Barta's bound for the XY model on a 16-site fragment of the simple cubic lattice

For 16 spins 1/2, H = Σ (SᵢˣSⱼˣ + SᵢʸSⱼʸ) over 27 bonds: 1–2, 1–4, 1–10, 2–5, 2–11, 3–4, 3–6, 3–12, 4–5, 4–7, 4–13, 5–8, 5–14, 6–7, 6–15, 7–8, 7–16, 9–10, 9–12, 10–11, 10–13, 11–14, 12–13, 12–15, 13–14, 13–16, 15–16. Bound the lowest energy E with total Sᶻ = 0, and the step from E to the lowest energy with Sᶻ = 1.

Bounds are rounded outwards (lower ones down, upper ones up) unless marked “about”, and the stars' minima are rounded down. Errors and the step's range come from the printed bounds.

Rotating the sublattice {1,3,5,7,9,11,13,15} by π about z (Marshall) makes every exchange element −1/2, so E ≥ min Hψ/ψ for any ψ > 0 on the 12,870 configurations with 8 spins down. If a counts antiparallel bonds, ψ = 1 has Hψ/ψ = −0.5a. As a is at most 27 and averages 27×2×8×8/(16×15) = 72/5, −13.5 ≤ E ≤ −7.200.

Take ψ = tᵃ with t = 1.12. Exchanging an antiparallel bond's spins adds −½t^(the change in a) to the diagonal energy. The worst configuration at each a:
a | configurations | down spins of the worst | Hψ/ψ
27 | 2 | {1,3,5,7,9,11,13,15} | −½(10t⁻⁴ + 8t⁻⁵ + 4t⁻⁶ + 4t⁻⁷ + t⁻⁸) ≥ −7.568
23 | 22 | {2,3,5,7,9,11,13,15} | −½(t⁴ + t⁻¹ + 3t⁻² + 2t⁻³ + 6t⁻⁴ + 6t⁻⁵ + 3t⁻⁶ + t⁻⁷) ≥ −7.736
22 | 40 | {1,5,6,7,9,11,12,13} | −½(2t + 2 + t⁻¹ + 3t⁻² + t⁻³ + 7t⁻⁴ + 6t⁻⁵) ≥ −8.045
21 | 72 | {2,3,4,7,9,10,14,15} | −½(3 + 4t⁻¹ + 4t⁻² + 6t⁻³ + 4t⁻⁴) ≥ −8.287
20 | 138 | {2,4,6,8,9,11,13,15} | −½(4 + 4t⁻¹ + 8t⁻² + 4t⁻³) ≥ −8.399
19 | 280 | {1,3,4,5,7,9,11,15} | −½(t⁸ + 4t⁻¹ + 8t⁻² + 4t⁻³ + 2t⁻⁴) ≥ −8.272
18 | 668 | {2,6,7,8,10,12,13,14} | −½(t⁴ + t³ + t² + t + 3 + 4t⁻¹ + 4t⁻² + 2t⁻³ + t⁻⁴) ≥ −8.587
17 | 1160 | {1,2,6,7,8,12,13,14} | −½(4t + 9 + 4t⁻¹) ≥ −8.526
16 | 1606 | {2,6,7,8,10,11,12,13} | −½(t³ + 3t² + 3t + 6 + 2t⁻¹ + t⁻²) ≥ −8.556
15 | 2148 | {1,4,5,6,7,9,14,15} | −½(t⁴ + 4t² + 4t + 6) ≥ −8.536
14 | 2076 | {1,5,6,8,9,10,14,15} | −½(2t³ + 6t² + 4t + 2) ≥ −8.409
13 | 1856 | {3…7,9,11,14} | −½(4t⁴ + 2t³ + 2t + 5) ≥ −8.172
12 | 1478 | {3,6…11,14} | −½(2t⁴ + 4t³ + 4t² + 2t) ≥ −8.013
11 | 750 | {1,3,4,6,7,8,10,11} | −½(2t⁵ + 2t⁴ + 2t³ + 4t² + 1) ≥ −7.750
10 | 356 | {3,4,5,8,9,12,13,14} | −½(2t⁵ + 4t⁴ + 2t³ + 2t²) ≥ −7.569
9 | 176 | {3…8,11,14} | −½(2t⁵ + 4t⁴ + 2t³ + 1) ≥ −6.815
8 | 24 | {1,2,4,5,7,8,10,11} | −½(2t⁴ + 4t³ + 2t²) ≥ −5.638
7 | 14 | {1…8} | −½(t⁸ + 4t⁵ + 2t⁴) ≥ −6.337
6 | 4 | {1,2,5,8,9,10,11,14} | −½(2t⁵ + 4t⁴) ≥ −4.910
So E ≥ −8.587. Raising t worsens the row a = 16, and lowering it a = 18. Numerically, those values of a hold 17% and 12% of the true state's weight.

For comparison, a star of d bonds with Sᶻ = m has its lowest level at −Δ/4 − ½√((d+1)²/4 + (Δ² − 1)m²) if |m| ≤ (d − 1)/2, where Δ = 0 is the zz coupling. Its polarized states, at Δd/4, lie higher. H is the sum of the stars of 2, 3, 4 and 5 bonds around {1,3,5,7,9,11,13,15}, with the minima −½√(1.5² − 1×0.5²), −4/4, −½√(2.5² − 1×0.5²) and −6/4, so E ≥ −0.708 − 4×1 − 2×1.225 − 1.5 = −8.658.

The eigenvector certifies −7.71566 ≤ E ≤ −7.71565. Barta's and Rayleigh's bounds, each optimized, with parameters counted after symmetry and errors relative to that upper end:
  tᵃ (1 parameter): −8.581 (11%) and −7.612 (1.3%)
  a factor per bond (8 parameters): −8.484 (10%) and −7.641 (0.97%)
  + pairs at distance 2 (20 parameters, 0.3 s): −8.040 (4.2%) and −7.702 (0.18%)
  + all pairs (32 parameters, 0.4 s): −7.897 (2.4%) and −7.7116 (0.052%)
Rayleigh's best t is about 1.141, and at its unrounded value Barta's bound is about −8.7.

With 7 spins down, such functions give [−7.804, −7.5885]. So by them alone the step lies between −7.804 + 7.7116 = −0.0924 and −7.5885 + 7.897 = 0.3085, which doesn't even show its sign. That sector's eigenvector certifies [−7.59251, −7.59250], and the two eigenvectors narrow the difference to [0.12314, 0.12316].